Magnetization curves of an Ising model on the breathing square lattice, with J₁, J₂, J₃, J₄ and J₅

The infinite breathing square lattice has sites (0,0), (3,0), (0,3), (3,3), repeated with periods (7,0) and (0,7), with metric R² = x² + y². Each site has a spin σ = ±1, and H = Σ J σᵢσⱼ, counting each pair once, with couplings labelled by symmetry class.

class | R² | example | pairs per site
1 | 9 | (0,0) to (3,0) | 1
2 | 16 | (−4,0) to (0,0) | 1
3 | 18 | (0,0) to (3,3) | 1/2
4 | 25 | (−4,0) to (0,3) | 1
5 | 32 | (−4,−4) to (0,0) | 1/2

Bound the least energy per site E₀ at each magnetization M from 0 to 1, for (J₁, J₂, J₃, J₄, J₅) = (6, 2, 1, 3, 3), (3, 1, −2, 1, 1) and (10, −3, 8, 6, 3).

With spatial averages M = ⟨σ⟩ and C = ⟨σᵢσⱼ⟩, the energy per site is E = J₁C₁ + J₂C₂ + (1/2)J₃C₃ + J₄C₄ + (1/2)J₅C₅. An inequality that holds in every state of a small cluster can be averaged over all the cluster's symmetry images. That makes it a linear constraint on these moments in any configuration, periodic or not. Below, a, b, c, … are the values on a cluster's sites, in order, and brackets give the classes of their pairs. Coexisting domains of two structures attain the chord between their points (M, E). Kanamori's method proves a chord to be E₀ by writing E minus the chord as a sum of nonnegative terms.

For (6, 2, 1, 3, 3), E = 6C₁ + 2C₂ + (1/2)C₃ + 3C₄ + (3/2)C₅. A search of periodic cells suggests these structures, with moments (M, C₁, C₂, C₃, C₄, C₅):
I: σ = −1 only where 2x + y ≡ 0, 9, 10, 13 mod 14 (8-site cell); (0, −1, 0, 1, 0, −1); E = −7
II: σ = −1 only where 2x + y ≡ 0, 7, 17, 20 mod 21 (12-site cell); (1/3, −1/3, 1/3, 1/3, −1/3, −1/3); E = −8/3
III: σ = −1 only where x − y ≡ 4 mod 7 (4-site cell); (1/2, 0, 0, 0, 0, 0); E = 0
IV: σ = +1 everywhere; (1, 1, 1, 1, 1, 1); E = 13

On the pair a (−4,−4), b (0,0) [in class 5], L₁ = ⟨(1−a)(1−b)⟩ = 1 − 2M + C₅ ≥ 0.
On (0,0), (3,0) [in class 1], L₂ = ⟨(1−a)(1−b)⟩ = 1 − 2M + C₁ ≥ 0.
On the right triangle a (0,−4), b (−4,0), c (0,0) [ac, bc in class 2; ab in 5], ⟨(a+b−c)²⟩ = 3 − 4C₂ + 2C₅ ≥ 1, as the sum is odd, so L₃ = 1 − 2C₂ + C₅ ≥ 0.
On the rectangle a (−4,0), b (0,0), c (−4,3), d (0,3) [ac, bd in 1; ab, cd in 2; ad, bc in 4], ⟨(a+b+c+d−1)²⟩ = 5 − 8M + 4C₁ + 4C₂ + 4C₄ ≥ 1, so L₄ = 1 − 2M + C₁ + C₂ + C₄ ≥ 0.
On the square a (0,0), b (3,0), c (0,3), d (3,3) [ab, ac, bd, cd in 1; ad, bc in 3], ⟨(a+b+c+d−1)²⟩ = 5 − 8M + 8C₁ + 4C₃ ≥ 1, so L₅ = 1 − 2M + 2C₁ + C₃ ≥ 0.
Chord I–II is exact, as E − (13M − 7) = L₁ + 2L₂ + (1/2)L₃ + 3L₄ + (1/2)L₅ ≥ 0.
On (−4,0), (0,3) [in class 4], L₆ = ⟨(1−a)(1−b)⟩ = 1 − 2M + C₄ ≥ 0.
Chord II–III is exact, as E − (16M − 8) = (3/2)L₁ + 3L₂ + 2L₄ + (1/2)L₅ + L₆ ≥ 0.
On (0,0), (3,3) [in class 3], L₇ = ⟨(1−a)(1−b)⟩ = 1 − 2M + C₃ ≥ 0.
On (−4,0), (0,0) [in class 2], L₈ = ⟨(1−a)(1−b)⟩ = 1 − 2M + C₂ ≥ 0.
Chord III–IV is exact, as E − (26M − 13) = (3/2)L₁ + 6L₂ + 3L₆ + (1/2)L₇ + 2L₈ ≥ 0.

So in a field, with energy E − hM, M = 0 for 0 < h < 13, M = 1/3 for 13 < h < 16, M = 1/2 for 16 < h < 26 and M = 1 for h > 26. A linear program at fixed M also bounds E₀, starting from the range that the one-site moment leaves each term alone (Fréchet's inequalities). The table gives its bound at the M of I, II and III as larger clusters are admitted, and the worst gap there, relative to the 7 by which I beats a random arrangement with the same M, which has E = 0.

M | 0 | 1/3 | 1/2 | gap
each term alone (Fréchet) | −13 | −13/3 | 0 | 86%
plus L on ≤ 3 sites | −13 | −13/3 | 0 | 86%
plus L on ≤ 4 sites | −7 | −8/3 | 0 | 0

For (3, 1, −2, 1, 1), E = 3C₁ + C₂ − C₃ + C₄ + (1/2)C₅. The candidates are:
I: M = 0, E = −9/2
V: σ = −1 only at (7,−4), (0,0), (3,3), (−4,7), with periods (14,0), (0,14) (16-site cell); (1/2, 0, 0, 1, 0, 0); E = −1
IV: M = 1, E = 9/2

Chord I–V is exact, as E − (7M − 9/2) = (1/2)L₁ + 2L₂ + L₄ + (1 − C₃) ≥ 0.
Chord V–IV is exact, as E − (11M − 13/2) = (1/2)L₁ + 3L₂ + L₆ + L₈ + (1 − C₃) ≥ 0.
So M = 0 for 0 < h < 7, M = 1/2 for 7 < h < 11 and M = 1 for h > 11. At M = 0 the linear program's bound, with Fréchet's inequalities always kept, drops from −9/2 to −13/2 without L₄. No other single L matters there.

For (10, −3, 8, 6, 3), E = 10C₁ − 3C₂ + 4C₃ + 6C₄ + (3/2)C₅. The candidates are:
VI: σ = −1 only where x + y ≡ 0 mod 2 (8-site cell); (0, −1, 1, 1, −1, 1); E = −27/2
VII: σ = −1 only where 3x + y ≡ 2, 12 mod 14 (8-site cell); (1/2, 0, 1/2, 0, 0, 0); E = −3/2
IV: M = 1, E = 37/2

Chord VI–VII is exact, as E − (24M − 27/2) = 2L₂ + (3/2)L₃ + 4L₅ + 6L₆ ≥ 0.
Chord VII–IV is exact, as E − (40M − 43/2) = 10L₂ + (3/2)L₃ + 6L₆ + 4L₇ ≥ 0.
So M = 0 for 0 < h < 24, M = 1/2 for 24 < h < 40 and M = 1 for h > 40. At M = 0 the linear program's bound drops from −27/2 to −33/2 without L₃ and −43/2 without L₅. No other single L matters there.

The searches whose results were kept took under 0.01 s, with candidate clusters and inequalities already listed.